Lehmann's and Ritz's bounds from two functions for a Hulthén potential with exponential terms

(a) A particle in three dimensions has H = −∇² + V with V = −6/(e^r − 1) − e^(−r) (ħ²/2m = 1). E₀ < E₁ < … are its levels among s states. Enclose E₀ and E₁ with 2 × 2 matrices.
(b) As in (a), with V = −10/(e^r − 1) − e^(−r).

Bounds, including those on roots, are rounded outwards (lower ones down, upper ones up). Percentage gaps come from the rounded numbers as printed.

(a) On u = rψ, with u(0) = 0, H acts as −u″ + Vu. Put z = 1 − e^(−r) ∈ (0, 1), so that z′ = 1 − z and V = −6/z + 5 + z.

Let E₂ mean the edge of the continuum if there is no third level. The Hulthén potential V₀ = −9/z has levels eₙ = −(9 + (n + 1)²)²/(2n + 2)² while (n + 1)² < 9, and a continuum from −9. Since
  z(V − V₀ − 9) = 3 − 4z + z² = (1 − z)(3 − z) ≥ 0
min–max gives E₂ ≥ −9 + 9 = 0.

Put K = H, and take χ₁ = φ = z e^(−r/2) and χ₂ = zφ. Then Kχ₁ = (−4/z + 11/4 + z)φ and Kχ₂ = (−2/z + 2 − 5z/4 + z²)φ. Averaging over the normalized φ², ⟨zⁿ⁺¹⟩/⟨zⁿ⟩ = (n + 3)/(n + 4), so ⟨1/z²⟩ = 3, ⟨1/z⟩ = 3/2, ⟨z⟩ = 3/4, ⟨z²⟩ = 3/5, ⟨z³⟩ = 1/2 and ⟨z⁴⟩ = 3/7. Then
  A₁₁ = (χ₁, Kχ₁) = ⟨−4/z + 11/4 + z⟩ = −6 + 11/4 + 3/4 = −5/2
  A₁₂ = (χ₁, Kχ₂) = ⟨−2/z + 2 − 5z/4 + z²⟩ = −3 + 2 − 15/16 + 3/5 = −107/80
  A₂₂ = (χ₂, Kχ₂) = ⟨−2 + 2z − 5z²/4 + z³⟩ = −2 + 3/2 − 3/4 + 1/2 = −3/4
  B₁₁ = (Kχ₁, Kχ₁) = ⟨16/z² − 22/z − 7/16 + 11z/2 + z²⟩ = 48 − 33 − 7/16 + 33/8 + 3/5 = 1543/80
  B₁₂ = (Kχ₁, Kχ₂) = ⟨8/z² − 27/(2z) + 17/2 − 87z/16 + 3z²/2 + z³⟩ = 24 − 81/4 + 17/2 − 261/64 + 9/10 + 1/2 = 3063/320
  B₂₂ = (Kχ₂, Kχ₂) = ⟨4/z² − 8/z + 9 − 9z + 89z²/16 − 5z³/2 + z⁴⟩ = 12 − 12 + 9 − 27/4 + 267/80 − 5/4 + 3/7 = 2669/560
and the overlaps are S = [[1, 3/4], [3/4, 3/5]]. A is negative definite, with determinant 551/6400.

Write E = −s. Ritz's det(A + sS) = 0 is 240s² − 1560s + 551 = 0, with roots of at least 6.125 and 0.374. Lehmann's det(B + sA) = 0 is 61712s² − 556264s + 218489 = 0, with roots of at most 8.603 and 0.412. The latter is Ritz's method for 1/K on the vectors Kχ, and gives lower bounds on E₀ and E₁, since K has no third negative level.

So −8.603 ≤ E₀ ≤ −6.125 and −0.412 ≤ E₁ ≤ −0.374, gaps of 38% and 0.59% of the numerical spacing. The uncertified numerical values are −6.8775 and −0.3867.

(b) Put z = 1 − e^(−r) ∈ (0, 1), so that z′ = 1 − z and V = −10/z + 9 + z.

The Hulthén potential V₀ = −11/z has levels eₙ = −(11 + (n + 1)²)²/(2n + 2)² while (n + 1)² < 11, and a continuum from −11. Since
  z(V − V₀ − 11) = 1 − 2z + z² = (1 − z)² ≥ 0
min–max gives E₂ ≥ −100/9 + 11 = −1/9.

Put K = H + 1/9, and take χ₁ = φ = z e^(−2r) and χ₂ = zφ. Then Kχ₁ = (−5/z + 1/9 + z)φ and Kχ₂ = (−2/z + 4 − 62z/9 + z²)φ. Averaging over the normalized φ², ⟨zⁿ⁺¹⟩/⟨zⁿ⟩ = (n + 3)/(n + 7), so ⟨1/z²⟩ = 15, ⟨1/z⟩ = 3, ⟨z⟩ = 3/7, ⟨z²⟩ = 3/14, ⟨z³⟩ = 5/42 and ⟨z⁴⟩ = 1/14. Then
  A₁₁ = (χ₁, Kχ₁) = ⟨−5/z + 1/9 + z⟩ = −15 + 1/9 + 3/7 = −911/63
  A₁₂ = (χ₁, Kχ₂) = ⟨−2/z + 4 − 62z/9 + z²⟩ = −6 + 4 − 62/21 + 3/14 = −199/42
  A₂₂ = (χ₂, Kχ₂) = ⟨−2 + 4z − 62z²/9 + z³⟩ = −2 + 12/7 − 31/21 + 5/42 = −23/14
  B₁₁ = (Kχ₁, Kχ₁) = ⟨25/z² − 10/(9z) − 809/81 + 2z/9 + z²⟩ = 375 − 10/3 − 809/81 + 2/21 + 3/14 = 410495/1134
  B₁₂ = (Kχ₁, Kχ₂) = ⟨10/z² − 182/(9z) + 296/9 − 143z/81 − 61z²/9 + z³⟩ = 150 − 182/3 + 296/9 − 143/189 − 61/42 + 5/42 = 22705/189
  B₂₂ = (Kχ₂, Kχ₂) = ⟨4/z² − 16/z + 392/9 − 532z/9 + 4492z²/81 − 124z³/9 + z⁴⟩ = 60 − 48 + 392/9 − 76/3 + 2246/189 − 310/189 + 1/14 = 2189/54
and the overlaps are S = [[1, 3/7], [3/7, 3/14]]. A is negative definite, with determinant 2305/1764.

Write E = −1/9 − s. Ritz's det(A + sS) = 0 is 54s² − 1200s + 2305 = 0, with roots of at least 20.09 and 2.12. Lehmann's det(B + sA) = 0 is 560115s² − 18208089s + 103810585 = 0, with roots of at most 25.14 and 7.38.

So −25.26 ≤ E₀ ≤ −20.20 and −7.50 ≤ E₁ ≤ −2.23, gaps of 27% and 29% of the numerical spacing. The uncertified numerical values are −21.001 and −2.567.